Seven strictly correlated electrons in a harmonic wire

On a continuous line, ρ is the density of oscillator levels of unit length, occupied by 1 in n = 0, 2 in n = 2, 2 in n = 3 and 2 in n = 4. Pairs at distance d repel with w = 1/d. V is the least mean repulsion of any plan, a joint distribution of the seven positions with density ρ.

Bounds on the repulsion are rounded outwards (lower ones down, upper ones up). Gaps come from the printed numbers.

Let N(x) be the mean number to the left of x. For falling, convex w, Seidl's plan is optimal (Colombo, De Pascale and Di Marino): draw t uniformly from (0, 1), and put the electrons where N(x) = t, t + 1, t + 2, t + 3, t + 4, t + 5 and t + 6. It keeps the count in every interval as steady as whole numbers allow. Here the electrons' territories meet at x = −2.14, −1.37, −0.35, 0.35, 1.37 and 2.14.

To bound its energy, cut t into K equal slices. Since w is convex, a pair's mean repulsion in a slice is at least w at its mean distance (Jensen), and at most the chord of w there, drawn across all distances that the positions' ranges allow (w at the least, if they are unbounded). For K = 5, with the chords from unrounded positions:
t | ranges of the positions | mean positions | repulsion ≥ | ≤
0 to 0.2 | −∞ to −2.82, −2.14 to −2.01, −1.37 to −1.17, −0.35 to −0.20, 0.35 to 0.54, 1.37 to 1.56, 2.14 to 2.27 | −3.074, −2.078, −1.266, −0.274, 0.443, 1.462, 2.208 | 12.81 | 13.85
0.2 to 0.4 | −2.82 to −2.58, −2.01 to −1.88, −1.17 to −0.97, −0.20 to −0.06, 0.54 to 0.75, 1.56 to 1.73, 2.27 to 2.41 | −2.69, −1.95, −1.07, −0.13, 0.65, 1.64, 2.34 | 13.26 | 13.66
0.4 to 0.6 | −2.58 to −2.41, −1.88 to −1.73, −0.97 to −0.75, −0.06 to 0.06, 0.75 to 0.97, 1.73 to 1.88, 2.41 to 2.58 | −2.495, −1.804, −0.861, 0.000, 0.861, 1.804, 2.495 | 13.34 | 13.73
0.6 to 0.8 | −2.41 to −2.27, −1.73 to −1.56, −0.75 to −0.54, 0.06 to 0.20, 0.97 to 1.17, 1.88 to 2.01, 2.58 to 2.82 | −2.34, −1.64, −0.65, 0.13, 1.07, 1.95, 2.69 | 13.26 | 13.66
0.8 to 1 | −2.27 to −2.14, −1.56 to −1.37, −0.54 to −0.35, 0.20 to 0.35, 1.17 to 1.37, 2.01 to 2.14, 2.82 to ∞ | −2.208, −1.462, −0.443, 0.274, 1.266, 2.078, 3.074 | 12.81 | 13.85

Averaging over the slices, with the last upper bound standing for V in gap/V:
K | V ≥ | V ≤ | gap/V | time
1 | 12.9 | no bound | – | 0.05 s
2 | 13.0 | 17.5 | 34% | 0.08 s
5 | 13.096 | 13.750 | 5.0% | 0.2 s
20 | 13.116 | 13.171 | 0.42% | 0.6 s
100 | 13.1187 | 13.1232 | 0.034% | 3 s
500 | 13.11900 | 13.11950 | 0.0038% | 16 s

The dual certificate is the Kantorovich potential u, whose slope at x is the leftward force from the other electrons when one is at x. With u(−∞) = 0, uncertified and from unrounded positions:
x | ρ | N(x) | the others | u′ | u
−3.5 | 0.059 | 0.012 | −2.1, −1.4, −0.3, 0.4, 1.4, 2.2 | 0.99 | 2.16
−3 | 0.39 | 0.105 | −2.1, −1.3, −0.3, 0.4, 1.5, 2.2 | 1.81 | 2.84
−2.5 | 1.2 | 0.492 | −1.8, −0.9, 0.0, 0.9, 1.8, 2.5 | 2.83 | 4.03
−2 | 1.5 | 1.220 | −2.8, −1.1, −0.2, 0.6, 1.6, 2.3 | 0.34 | 5.12
−1.5 | 1.1 | 1.861 | −2.2, −0.5, 0.2, 1.2, 2.1, 2.9 | −0.31 | 4.96
−1 | 0.99 | 2.367 | −2.6, −1.9, −0.1, 0.7, 1.7, 2.4 | 0.15 | 4.88
−0.5 | 1.0 | 2.839 | −2.2, −1.5, 0.2, 1.2, 2.0, 2.9 | 1.19 | 5.21
0 | 1.6 | 3.500 | −2.5, −1.8, −0.9, 0.9, 1.8, 2.5 | 0.00 | 5.64
0.5 | 1.0 | 4.161 | −2.9, −2.0, −1.2, −0.2, 1.5, 2.2 | −1.19 | 5.21
1 | 0.99 | 4.633 | −2.4, −1.7, −0.7, 0.1, 1.9, 2.6 | −0.15 | 4.88
1.5 | 1.1 | 5.139 | −2.9, −2.1, −1.2, −0.2, 0.5, 2.2 | 0.31 | 4.96
2 | 1.5 | 5.780 | −2.3, −1.6, −0.6, 0.2, 1.1, 2.8 | −0.34 | 5.12
2.5 | 1.2 | 6.508 | −2.5, −1.8, −0.9, 0.0, 0.9, 1.8 | −2.83 | 4.03
3 | 0.39 | 6.895 | −2.2, −1.5, −0.4, 0.3, 1.3, 2.1 | −1.81 | 2.84
3.5 | 0.059 | 6.988 | −2.2, −1.4, −0.4, 0.3, 1.4, 2.1 | −0.99 | 2.16